Nine strictly correlated electrons in an exponential dot

In the continuous plane, nine electrons have a density ρ ∝ exp(−2r). Pairs at distance d repel with w = 1/√(d² + 1). V is the least mean repulsion of any plan, a joint distribution of the 9 positions with density ρ.

Bounds on V are rounded outwards (lower ones down, upper ones up), and percentages come from the printed numbers.

A first bound uses only ∫r²ρ = 9·1.5 = 13.5. As Σ_{i<j} d² = 9Σ|r_i|² − |Σr_i|², the mean d² of the 36 pairs is at most (1/4)·13.5 = 3.375, and since w is falling and convex in d², V is at least 36 times w at that d²: V ≥ 17.2.

Upper bounds. The mean number N(r) within r is 1, 2, … at r = 0.283, 0.443, 0.594, 0.753, 0.931, 1.14, 1.43, 1.88. Cut ρ into 1800 thin annuli of equal weight, deal them into 200 equally likely configurations, optimize each one's angles and rotate it at random. Placing electrons at N(r) = t, 1 + t, 2 + t, … for 0 < t < 1 gives V ≤ 20.84759, the zigzag t, 2 − t, 2 + t, 4 − t, 4 + t, … gives 20.82232, and annealing the deal gives 20.81876 (6 s).

Lower bounds. Suppose w ≥ g = u(r) + u(r′) + Σ_{l≤L} K_l(r, r′) cos lθ at all radii and mutual angles θ, where each kernel K_l is positive semidefinite. Summed over all pairs and self-pairs, its term is a sum of squared multipole moments, which average at least those of ρ (zero for l > 0). So V ≥ 8∫ρu + ½∬ρρK₀ − ½Σ∫ρK_l(r, r). A semidefinite program finds g in 18 radial splines, and interval arithmetic checks it everywhere, lowering it slightly where needed. Gaps to the best plan are relative to its repulsion:
L | unknowns | V ≥ | gap | time | g at r = r′ = 0.84
0 | 171 | 17.72508 | 15% | 6 s | 0.511
1 | 342 | 20.32813 | 2.4% | 10 s | 0.642 + 0.165 cos θ
2 | 513 | 20.74407 | 0.36% | 11 s | 0.678 + 0.204 cos θ + 0.037 cos 2θ
3 | 684 | 20.81114 | 0.037% | 10 s | 0.689 + 0.218 cos θ + 0.047 cos 2θ + 0.009 cos 3θ
4 | 855 | 20.81582 | 0.014% | 11 s | 0.692 + 0.222 cos θ + 0.051 cos 2θ + 0.011 cos 3θ + 0.002 cos 4θ
6 | 1197 | 20.81588 | 0.014% | 15 s | 0.692 + 0.222 cos θ + 0.051 cos 2θ + 0.012 cos 3θ + 0.002 cos 4θ
Terms of g under 0.0005 in size are left out.

So 20.81588 ≤ V ≤ 20.81876. What follows is uncertified.

The bound's derivative approximates the Kantorovich potential v = δV/δρ; a trap −v would balance the repulsion. The last three columns are averages over the best plan, for an electron at r and for the count within r:
r | N(r) | ρ | v − v(2.9) | outward force | distance to nearest neighbour | count's variance
0.11 | 0.19 | 4.6 | 3.42 | 0.29 | 0.43 | 0.19
0.21 | 0.60 | 3.8 | 3.38 | 0.54 | 0.55 | 0.31
0.36 | 1.47 | 2.8 | 3.27 | 0.88 | 0.55 | 0.28
0.49 | 2.31 | 2.2 | 3.14 | 1.1 | 0.58 | 0.41
0.63 | 3.23 | 1.6 | 2.97 | 1.4 | 0.63 | 0.27
0.76 | 4.04 | 1.3 | 2.78 | 1.5 | 0.65 | 0.55
0.92 | 4.94 | 0.91 | 2.52 | 1.7 | 0.72 | 0.31
1.1 | 5.81 | 0.63 | 2.21 | 1.7 | 0.84 | 0.36
1.3 | 6.59 | 0.43 | 1.88 | 1.6 | 1.0 | 0.50
1.6 | 7.46 | 0.23 | 1.41 | 1.5 | 1.3 | 0.40
2.2 | 8.40 | 0.070 | 0.642 | 1.1 | 1.7 | 0.24
2.9 | 8.81 | 0.017 | 0 | 0.76 | 2.2 | 0.15

How closely the rounded series for g follow w at r = r′ = 0.84 (rounded and not yet lowered, they can slightly exceed it):
θ | w | L = 1 | L = 2 | L = 4 | L = 6
15° | 0.977 | 0.801 | 0.907 | 0.959 | 0.960
30° | 0.917 | 0.785 | 0.873 | 0.909 | 0.909
45° | 0.841 | 0.759 | 0.822 | 0.839 | 0.838
60° | 0.766 | 0.725 | 0.762 | 0.766 | 0.765
75° | 0.699 | 0.685 | 0.699 | 0.699 | 0.698
90° | 0.644 | 0.642 | 0.641 | 0.643 | 0.643
105° | 0.600 | 0.599 | 0.593 | 0.599 | 0.600
120° | 0.566 | 0.560 | 0.558 | 0.566 | 0.567
150° | 0.525 | 0.499 | 0.520 | 0.524 | 0.524
180° | 0.511 | 0.477 | 0.511 | 0.512 | 0.511

Each program's dual is a relaxed pair distribution. In any plan 9 + 2⟨Σ_{i<j} cos lθ⟩ is a mean square, but these distributions need to keep it nonnegative only for l ≤ L:
l | L = 1 | L = 2 | L = 4 | L = 6 | plan
1 | 1.0 | 0.2 | 0.3 | 0.3 | 0.3
2 | −57 | 4 | 0.4 | 0.4 | 1.2
3 | 33 | −42 | 5 | 5 | 4
4 | 62 | 43 | 2.3 | 2.2 | 1.9
5 | −24 | 11 | 10 | 9 | 6
6 | −27 | 35 | 24 | 26 | 22

Some of the plan's configurations, as radii and angles from the outermost, with their repulsion before rounding:
2.0 at 0°, 1.9 at 163°, 1.3 at 259°, 1.1 at 82°, 0.69 at 314°, 0.63 at 207°, 0.56 at 27°, 0.51 at 134°, 0.080 at 279°: repulsion 20.9
2.5 at 0°, 1.6 at 160°, 1.3 at 247°, 1.1 at 83°, 0.81 at 309°, 0.65 at 22°, 0.52 at 203°, 0.41 at 125°, 0.14 at 310°: repulsion 20.8
2.4 at 0°, 1.5 at 147°, 1.4 at 239°, 1.0 at 75°, 0.86 at 302°, 0.60 at 13°, 0.56 at 193°, 0.35 at 116°, 0.19 at 282°: repulsion 20.9
3.1 at 0°, 1.3 at 154°, 1.2 at 234°, 1.1 at 80°, 0.94 at 301°, 0.74 at 14°, 0.43 at 198°, 0.32 at 109°, 0.23 at 311°: repulsion 20.6
2.0 at 0°, 1.6 at 133°, 1.6 at 237°, 0.91 at 66°, 0.84 at 299°, 0.69 at 185°, 0.49 at 5°, 0.33 at 115°, 0.27 at 252°: repulsion 20.9